How a potential on C4 polarizes the rest of 2-borylpyridine

2-Borylpyridine, C₅H₆BN, is the planar ring N–C(BH₂)–CH–CH–CH–CH, numbered 1 to 6 in that order, with B7 on C2. The ring atoms lie on a circle in the yz plane, with z pointing from its centre to N1 and numbers increasing from +z towards +y, and outside bonds are radial (120° angles within substituents). It has N1–C2 = 1.36, C2–C3 = 1.41, C3–C4 = 1.40, C4–C5 = 1.39, C5–C6 = 1.41, C6–N1 = 1.32, C2–B7 = 1.55, B–H = 1.19 and C–H = 1.09 Å. Ĥ is the Coulomb Hamiltonian of 6 π electrons (42 more are frozen) in 7 orbitals: π₁² π₂² π₃² of Hartree–Fock (RHF) in cc-pVDZ, and the 4 virtual π combinations closest to the STO-3G space. Its rounded integrals define a finite-basis problem, not the continuum one. Energies are in Eh, with totals counted from E(RHF) = −271.965 Eh. The Fock levels are π₁ −0.538 (26% on N1), π₂ −0.382 (37% on C4), π₃ −0.351 (27% on C2), π₄ 0.139 (46% on B7), π₅ 0.218 (30% on C6), π₆ 0.299 (42% on B7) and π₇ 0.460 (23% on C2). Percentages are uncertified weights of orbitals on atoms and, below, of vectors in excitations i → a of the RHF determinant (only the largest are listed).

ψ is the lowest of 490 ¹A′ states (in Cs), with energy E₀. Let O_b be the number of π electrons on atom b, in Löwdin-orthogonalized projections of the valence STO-3G functions. Adding −εO_a to Ĥ, where a is C4, changes ⟨O_b⟩ by εR_b to first order. Bound R_b, first when b is C6. Bounds are rounded outwards. Widths are taken from the printed bounds; other table entries, intermediate steps and diagnostics use unrounded values.

As an exception, the self-response's ratio to the uncoupled one comes from the printed numbers. Its range is rounded outwards.

R_b = 2⟨f|K⁻¹|g⟩, where K = Ĥ − E₀, and f and g are the parts of O_aψ and O_bψ orthogonal to ψ. An untimed diagonalization, then verified, supplies ψ and the gap in K ⪰ Δ for each symmetry in which f has a part:
symmetry | states | lowest state | Δ | f consists of | ‖f‖ | ‖g‖ | ⟨f, g⟩
¹A′ | 489 | 24% π₂ → π₄ | 0.232 | 32% π₂ → π₅ and 20% π₂ → π₇ | 0.6057 | 0.6029 | 0.0051

For any x and y, with residuals r = f − Kx and s = g − Ky, J = ⟨f, y⟩ + ⟨x, s⟩ is off by ⟨r|K⁻¹|s⟩. As ‖2K⁻¹ − 1/Δ‖ ≤ 1/Δ, R_b lies in 2J + (⟨r, s⟩ ± ‖r‖‖s‖)/Δ (Barnsley–Robinson). With x = y = 0 this is (0.005077 ± 0.6057×0.6029)/0.232 ≈ [−1.56, 1.60]. Taking x = f/ω, with f's mean excitation energy ω = 0.516, and y likewise, gives 0.0401 + (0.006694 ± 0.1343×0.1398)/0.232 ≈ [−0.02, 0.15]. Later rows make J stationary in larger spaces: the span of O_cψ over all atoms c, or excitations of the determinant. Widths are relative to the uncertified R_b = 0.0666.
x and y | dimension | ms | 2J | centre shift | ± | R_b | relative width | R_a
x = y = 0 | 0 | 2 | 0 | 0.022 | 1.574 | [−1.56, 1.60] | 4740% | [0.00, 3.17]
x ∝ f, y ∝ g | 1 | 3 | 0.04 | 0.029 | 0.081 | [−0.02, 0.15] | 255% | [1.42, 1.58]
span of all O_cψ | 6 | 4 | 0.033 | 0.039 | 0.071 | [0.00, 0.15] | 225% | [1.43, 1.58]
singles | 12 | 4 | 0.099 | −0.074 | 0.557 | [−0.54, 0.59] | 1700% | [1.25, 2.41]
up to doubles | 90 | 7 | 0.072 | −0.009 | 0.389 | [−0.33, 0.46] | 1190% | [1.33, 2.16]
up to triples | 254 | 6 | 0.0679 | −0.0056 | 0.0237 | [0.038, 0.086] | 72% | [1.478, 1.528]
up to quadruples | 419 | 10 | 0.0666 | −0.0001 | 0.0092 | [0.057, 0.076] | 29% | [1.482, 1.503]
up to quintuples | 479 | 11 | 0.0665926 | 0.0000107 | 0.0000212 | [0.066582, 0.066625] | 0.065% | [1.484491, 1.484539]

2J is no bound off the diagonal: it is too high in the row 'singles' and too low in 'x ∝ f, y ∝ g'. The 6 vectors made from the correlated ψ give an interval 5.3 times narrower than the 90 excitations of the determinant.

For all atoms, beside the uncertified sum over uncoupled RHF orbitals:
b | bonds from C4 | ⟨f, g⟩ | uncoupled | x ∝ f, y ∝ g | span of all O_cψ | up to quintuples | first of all the trial spaces to fix the sign
C4 | 0 | 0.3669 | 1.450 | [1.42, 1.58] | [1.43, 1.58] | [1.484491, 1.484539] | x ∝ f, y ∝ g
C3 | 1 | −0.1655 | −0.543 | [−0.76, −0.56] | [−0.74, −0.58] | [−0.64926, −0.64915] | x ∝ f, y ∝ g
C5 | 1 | −0.1856 | −0.661 | [−0.84, −0.66] | [−0.83, −0.67] | [−0.739184, −0.739135] | x ∝ f, y ∝ g
C2 | 2 | 0.0056 | 0.010 | [−0.02, 0.16] | [−0.01, 0.16] | [0.06825, 0.06842] | up to triples
C6 | 2 | 0.0051 | 0.010 | [−0.02, 0.15] | [0.00, 0.15] | [0.066582, 0.066625] | up to triples
N1 | 3 | −0.0256 | −0.267 | [−0.32, −0.14] | [−0.32, −0.16] | [−0.230623, −0.230542] | x ∝ f, y ∝ g
B7 | 3 | −0.0009 | 0.002 | [−0.051, 0.044] | [−0.030, 0.028] | [−0.00060, −0.00040] | up to quintuples

The signs provably alternate with the number of bonds. The uncoupled estimate has the wrong sign at B7. By the best bounds on R_a, the self-response is 1.02 to 1.03 times the uncoupled one.